Binary alloy on the square lattice, with V₁, V₂, V₃, V₄ and V₅

The infinite square lattice consists of the integer points (x, y), with metric R² = x² + y². Each site has an occupation n = 0 or 1, and H = Σ V nᵢnⱼ, counting each pair once, with couplings labelled by symmetry class. A solute atom has n = 1, and a host atom n = 0.

class | R² | example | pairs per site
1 | 1 | (0,0) to (1,0) | 2
2 | 2 | (0,0) to (1,1) | 2
3 | 4 | (0,0) to (2,0) | 2
4 | 5 | (0,0) to (2,1) | 4
5 | 8 | (0,0) to (2,2) | 2

Bound the least energy per site E₀ at each concentration θ from 0 to 1/2, for (V₁, V₂, V₃, V₄, V₅) = (5, 4, 2, 5, 1) and (8, 3, 2, 1, 1).

With spatial averages θ = ⟨n⟩ and P = ⟨nᵢnⱼ⟩, the energy per site is E = 2V₁P₁ + 2V₂P₂ + 2V₃P₃ + 4V₄P₄ + 2V₅P₅. An inequality that holds in every state of a small cluster can be averaged over all the cluster's symmetry images. That makes it a linear constraint on these moments in any configuration, periodic or not. Below, a, b, c, … are the values on a cluster's sites, in order, and brackets give the classes of their pairs. Coexisting domains of two structures attain the chord between their points (θ, E). Kanamori's method proves a chord to be E₀ by writing E minus the chord as a sum of nonnegative terms.

For (5, 4, 2, 5, 1), E = 10P₁ + 8P₂ + 4P₃ + 20P₄ + 2P₅. A search of periodic cells suggests these structures, with moments (θ, P₁, P₂, P₃, P₄, P₅):
I: the pure host; (0, 0, 0, 0, 0, 0); E = 0
II: solute atoms only at (0,0), with periods (3,0), (0,3) (9-site 3×3 cell); (1/9, 0, 0, 0, 0, 0); E = 0
III: solute atoms only where 3x + y ≡ 0 mod 6 (6-site cell); (1/6, 0, 0, 1/12, 0, 0); E = 1/3
IV: solute atoms only at (0,0), (0,2), with periods (3,0), (0,3) (9-site 3×3 cell); (2/9, 1/18, 0, 1/18, 0, 0); E = 7/9
V: solute atoms only where y ≡ 0 mod 3 (3-site cell); (1/3, 1/6, 0, 1/6, 0, 0); E = 7/3
VI: solute atoms only where x + y ≡ 0 mod 2 (2-site √2×√2 cell); (1/2, 0, 1/2, 1/2, 0, 1/2); E = 7

Chord I–II is exact, as E = 10P₁ + 8P₂ + 4P₃ + 20P₄ + 2P₅ ≥ 0.
On the 9-site cluster a (0,0), b (1,0), c (2,0), d (0,1), e (1,1), f (2,1), g (0,2), k (1,2), l (2,2) [ab, ad, bc, be, cf, de, dg, ef, ek, fl, gk, kl in class 1; ae, bd, bf, ce, dk, eg, el, fk in 2; ac, ag, bk, cl, df, gl in 3; af, ak, bg, bl, cd, ck, dl, fg in 4; al, cg in 5], the integer N = a+b+c+d+e+f+g+k+l has ⟨N⟩ = 9θ and ⟨N²⟩ = 9θ + 24P₁ + 16P₂ + 12P₃ + 16P₄ + 4P₅, so (N−1)(N−2) ≥ 0 gives L₁ = 1 − 9θ + 12P₁ + 8P₂ + 6P₃ + 8P₄ + 2P₅ ≥ 0.
Chord II–III is exact, as E − (6θ − 2/3) = (2/3)L₁ + 2P₁ + (8/3)P₂ + (44/3)P₄ + (2/3)P₅ ≥ 0.
On the 7-site cluster a (0,0), b (1,0), c (0,1), d (1,1), e (2,1), f (1,2), g (2,2) [ab, ac, bd, cd, de, df, eg, fg in 1; ad, bc, be, cf, dg, ef in 2; bf, ce in 3; ae, af, bg, cg in 4; ag in 5], N = a+b+c+d+e+f+g has ⟨N⟩ = 7θ and ⟨N²⟩ = 7θ + 16P₁ + 12P₂ + 4P₃ + 8P₄ + 2P₅, so (N−1)(N−2) ≥ 0 gives L₂ = 1 − 7θ + 8P₁ + 6P₂ + 2P₃ + 4P₄ + P₅ ≥ 0.
Chord III–IV is exact, as E − (8θ − 1) = (1/2)L₁ + (1/2)L₂ + P₂ + 14P₄ + (1/2)P₅ ≥ 0.
On the sites of L₁, N = a+b+c+d+e+f+g+k+l has ⟨N⟩ = 9θ and ⟨N²⟩ = 9θ + 24P₁ + 16P₂ + 12P₃ + 16P₄ + 4P₅, so (N−2)(N−3) ≥ 0 gives L₃ = 3 − 18θ + 12P₁ + 8P₂ + 6P₃ + 8P₄ + 2P₅ ≥ 0.
On a (0,−1), b (1,−1), c (0,0), d (1,0), e (2,0), f (0,1), g (1,1), k (2,1), l (1,2), m (2,2), add these lines, whose means follow the arrows:
  −(a + b + d + e + f + g + l + m) − 2(c + k) → −12θ
  ab + ac + bd + cd + cf + ek + gk + gl + km + lm → 10P₁
  ad + bc + be + cg + df + dk + eg + fl + gm + kl → 10P₂
  ce + fk → 2P₃
  2ck + ae + ag + bf + bk + cl + dm + el + fm → 10P₄
  ak + cm → 2P₅
Over 2¹⁰ states the least sum is −2, so L₄ = 1 − 6θ + 5P₁ + 5P₂ + P₃ + 5P₄ + P₅ ≥ 0.
Chord IV–V is exact, as E − (14θ − 7/3) = (5/9)L₃ + (2/3)L₄ + (2/9)P₂ + (110/9)P₄ + (2/9)P₅ ≥ 0.
On a (0,0), b (2,0), c (0,1), d (1,2) [ac in 1; cd in 2; ab in 3; ad, bc, bd in 4], N = a+b+c+d has ⟨N⟩ = 4θ and ⟨N²⟩ = 4θ + 2P₁ + 2P₂ + 2P₃ + 6P₄, so (N−1)(N−2) ≥ 0 gives L₅ = 1 − 4θ + P₁ + P₂ + P₃ + 3P₄ ≥ 0.
On a (0,0), b (1,0), c (0,1), d (2,2) [ab, ac in 1; bc in 2; bd, cd in 4; ad in 5], N = a+b+c+d has ⟨N⟩ = 4θ and ⟨N²⟩ = 4θ + 4P₁ + 2P₂ + 4P₄ + 2P₅, so (N−1)(N−2) ≥ 0 gives L₆ = 1 − 4θ + 2P₁ + P₂ + 2P₄ + P₅ ≥ 0.
On a (−1,−1), b (0,0), c (1,0), d (0,1) [bc, bd in 1; ab, cd in 2; ac, ad in 4], N = a+b+c+d has ⟨N⟩ = 4θ and ⟨N²⟩ = 4θ + 4P₁ + 4P₂ + 4P₄, so (N−1)(N−2) ≥ 0 gives L₇ = 1 − 4θ + 2P₁ + 2P₂ + 2P₄ ≥ 0.
Chord V–VI is exact, as E − (28θ − 7) = 4L₅ + 2L₆ + L₇ + 2P₄ ≥ 0.

The formation energies E − 44θ are −44/9 (II), −7 (III), −9 (IV), −37/3 (V) and −15 (VI). A linear program at fixed θ also bounds E₀, starting from the range that the one-site moment leaves each term alone (Fréchet's inequalities). The table gives its bound at the θ of II, III, IV, V and VI as larger clusters are admitted, and the worst gap there, relative to the 4 by which VI beats a random arrangement with the same θ, which has E = 11.

θ | 1/9 | 1/6 | 2/9 | 1/3 | 1/2 | gap
each term alone (Fréchet) | 0 | 0 | 0 | 0 | 0 | 175%
plus L on ≤ 4 sites | 0 | 0 | 0 | 7/3 | 7 | 19%
plus L on ≤ 7 sites | 0 | 5/24 | 25/36 | 7/3 | 7 | 3.1%
plus L on ≤ 9 sites | 0 | 1/3 | 7/9 | 7/3 | 7 | 0
plus L on ≤ 10 sites | 0 | 1/3 | 7/9 | 7/3 | 7 | 0

For (8, 3, 2, 1, 1), E = 16P₁ + 6P₂ + 4P₃ + 4P₄ + 2P₅. The candidates are:
I: θ = 0, E = 0
II: θ = 1/9, E = 0
VII: solute atoms only where 2x − y ≡ 0 mod 5 (5-site √5×√5 cell); (1/5, 0, 0, 0, 1/10, 0); E = 2/5
VIII: solute atoms only where 2x − y ≡ 0, 3 mod 8 (8-site cell); (1/4, 0, 1/16, 0, 1/8, 0); E = 7/8
IX: solute atoms only where 2x − y ≡ 0, 3 mod 7 (7-site cell); (2/7, 0, 1/14, 1/14, 1/7, 0); E = 9/7
X: solute atoms only where x − y ≡ 0 mod 3 (3-site cell); (1/3, 0, 1/6, 0, 1/6, 1/6); E = 2
XI: solute atoms only where x − y ≡ 0, 2 mod 5 (5-site cell); (2/5, 0, 3/10, 1/5, 1/10, 1/5); E = 17/5
XII: solute atoms only where 3x − y ≡ 0, 2, 4, 6 mod 9 (9-site cell); (4/9, 1/18, 5/18, 2/9, 7/36, 1/9); E = 40/9
VI: θ = 1/2, E = 6

Chord I–II is exact, as E = 16P₁ + 6P₂ + 4P₃ + 4P₄ + 2P₅ ≥ 0.
Chord II–VII is exact, as E − ((9/2)θ − 1/2) = (1/2)L₁ + 10P₁ + 2P₂ + P₃ + P₅ ≥ 0.
On the sites of L₁, N = a+b+c+d+2e+f+g+k+l has ⟨N⟩ = 10θ and ⟨N²⟩ = 12θ + 32P₁ + 24P₂ + 12P₃ + 16P₄ + 4P₅, so (N−2)(N−3) ≥ 0 gives L₈ = 3 − 19θ + 16P₁ + 12P₂ + 6P₃ + 8P₄ + 2P₅ ≥ 0.
Chord VII–VIII is exact, as E − ((19/2)θ − 3/2) = (1/2)L₈ + 8P₁ + P₃ + P₅ ≥ 0.
On the sites of L₇, N = b+c+d−a has ⟨N⟩ = 2θ and ⟨N²⟩ = 4θ + 4P₁ − 4P₄, so N(N−1) ≥ 0 gives L₉ = θ + 2P₁ − 2P₄ ≥ 0.
Chord VIII–IX is exact, as E − ((23/2)θ − 2) = (1/2)L₃ + (1/6)L₈ + (2/3)L₉ + 6P₁ + (2/3)P₅ ≥ 0.
On the square a (0,0), b (1,0), c (0,1), d (1,1) [ab, ac, bd, cd in 1; ad, bc in 2], N = a+b+c+d has ⟨N⟩ = 4θ and ⟨N²⟩ = 4θ + 8P₁ + 4P₂, so (N−1)(N−2) ≥ 0 gives L₁₀ = 1 − 4θ + 4P₁ + 2P₂ ≥ 0.
On a (0,0), b (1,0), c (2,0), d (0,1), e (1,1), f (2,1), g (0,2), k (1,2), l (2,2), add:
  −2(b + d + e + f + k) − 3(a + c + g + l) → −22θ
  2(ab + ad + bc + cf + dg + fl + gk + kl) + be + de + ef + ek → 20P₁
  ae + bd + bf + ce + dk + eg + el + fk → 8P₂
  2(ac + ag + cl + gl) → 8P₃
  af + ak + bg + bl + cd + ck + dl + fg → 8P₄
  2(al + cg) → 4P₅
Over 2⁹ states the least sum is −4, so L₁₁ = 2 − 11θ + 10P₁ + 4P₂ + 4P₃ + 4P₄ + 2P₅ ≥ 0.
Chord IX–X is exact, as E − (15θ − 3) = L₁₀ + L₁₁ + 2P₁ ≥ 0.
On a (−1,−1), b (0,−1), c (1,−1), d (2,−1), e (−1,0), f (0,0), g (1,0), k (2,0), l (−1,1), m (0,1), o (1,1), p (2,1), r (−1,2), s (0,2), t (1,2), u (2,2), add:
  −(a + d + r + u) − 4(b + c + e + f + g + k + l + m + o + p + s + t) → −52θ
  2(bc + el + fg + fm + go + kp + mo + st) + ab + ae + bf + cd + cg + dk + ef + gk + lm + lr + ms + op + ot + pu + rs + tu → 32P₁
  be + bg + cf + ck + em + fl + gp + ko + ls + mt + os + pt − (af + dg + mr + ou) → 8P₂
  ac + al + bd + bm + co + dp + eg + er + fk + fs + gt + ku + lo + mp + rt + su → 16P₃
  bk + bl + bo + ce + cm + cp + eo + es + fp + ft + gl + gs + km + kt + lt + ps → 16P₄
  ao + bp + cl + dm + et + fu + gr + ks → 8P₅
Over 2¹⁶ states the least sum is −12, so L₁₂ = 3 − 13θ + 8P₁ + 2P₂ + 4P₃ + 4P₄ + 2P₅ ≥ 0.
Chord X–XI is exact, as E − (21θ − 5) = 2L₁₀ + L₁₂ ≥ 0.
On (0,0), (1,1), (2,2) [ab, bc in 2; ac in 5], (a−b+c)(a−b+c−1) ≥ 0 gives L₁₃ = θ − 2P₂ + P₅ ≥ 0.
On a (0,0), b (2,0), c (0,1), d (2,1), e (0,2), f (2,2) [ac, bd, ce, df in 1; ab, ae, bf, cd, ef in 3; ad, bc, cf, de in 4; af, be in 5], N = a+b+c+d+e+f has ⟨N⟩ = 6θ and ⟨N²⟩ = 6θ + 8P₁ + 10P₃ + 8P₄ + 4P₅, so (N−2)(N−3) ≥ 0 gives L₁₄ = 3 − 12θ + 4P₁ + 5P₃ + 4P₄ + 2P₅ ≥ 0.
On a (0,0), b (1,0), c (2,0), d (0,1), e (2,1), f (0,2), g (1,2), k (2,2) [ab, ad, bc, ce, df, ek, fg, gk in 1; bd, be, dg, eg in 2; ac, af, bg, ck, de, fk in 3; ae, ag, bf, bk, cd, cg, dk, ef in 4; ak, cf in 5], N = a+b+c+d+e+f+g+k has ⟨N⟩ = 8θ and ⟨N²⟩ = 8θ + 16P₁ + 8P₂ + 12P₃ + 16P₄ + 4P₅, so (N−3)(N−4) ≥ 0 gives L₁₅ = 3 − 12θ + 4P₁ + 2P₂ + 3P₃ + 4P₄ + P₅ ≥ 0.
Chord XI–XII is exact, as E − ((47/2)θ − 6) = 3L₁₀ + (1/2)L₁₃ + (1/2)L₁₄ + (1/2)L₁₅ ≥ 0.
On a (0,0), b (1,0), c (2,0), d (0,1), e (0,2) [ab, ad, bc, de in 1; bd in 2; ac, ae in 3; be, cd in 4; ce in 5], N = a+b+c+d+e has ⟨N⟩ = 5θ and ⟨N²⟩ = 5θ + 8P₁ + 2P₂ + 4P₃ + 4P₄ + 2P₅, so (N−2)(N−3) ≥ 0 gives L₁₆ = 3 − 10θ + 4P₁ + P₂ + 2P₃ + 2P₄ + P₅ ≥ 0.
Chord XII–VI is exact, as E − (28θ − 8) = 2L₁₀ + 2L₁₆ ≥ 0.
The formation energies E − 32θ are −32/9 (II), −6 (VII), −57/8 (VIII), −55/7 (IX), −26/3 (X), −47/5 (XI), −88/9 (XII) and −10 (VI). At θ = 1/2 the linear program's bound, with Fréchet's inequalities always kept, drops from 6 to 5 without L₁₀ and 23/4 without L₁₆. No other single L matters there.

The searches whose results were kept took 1 s.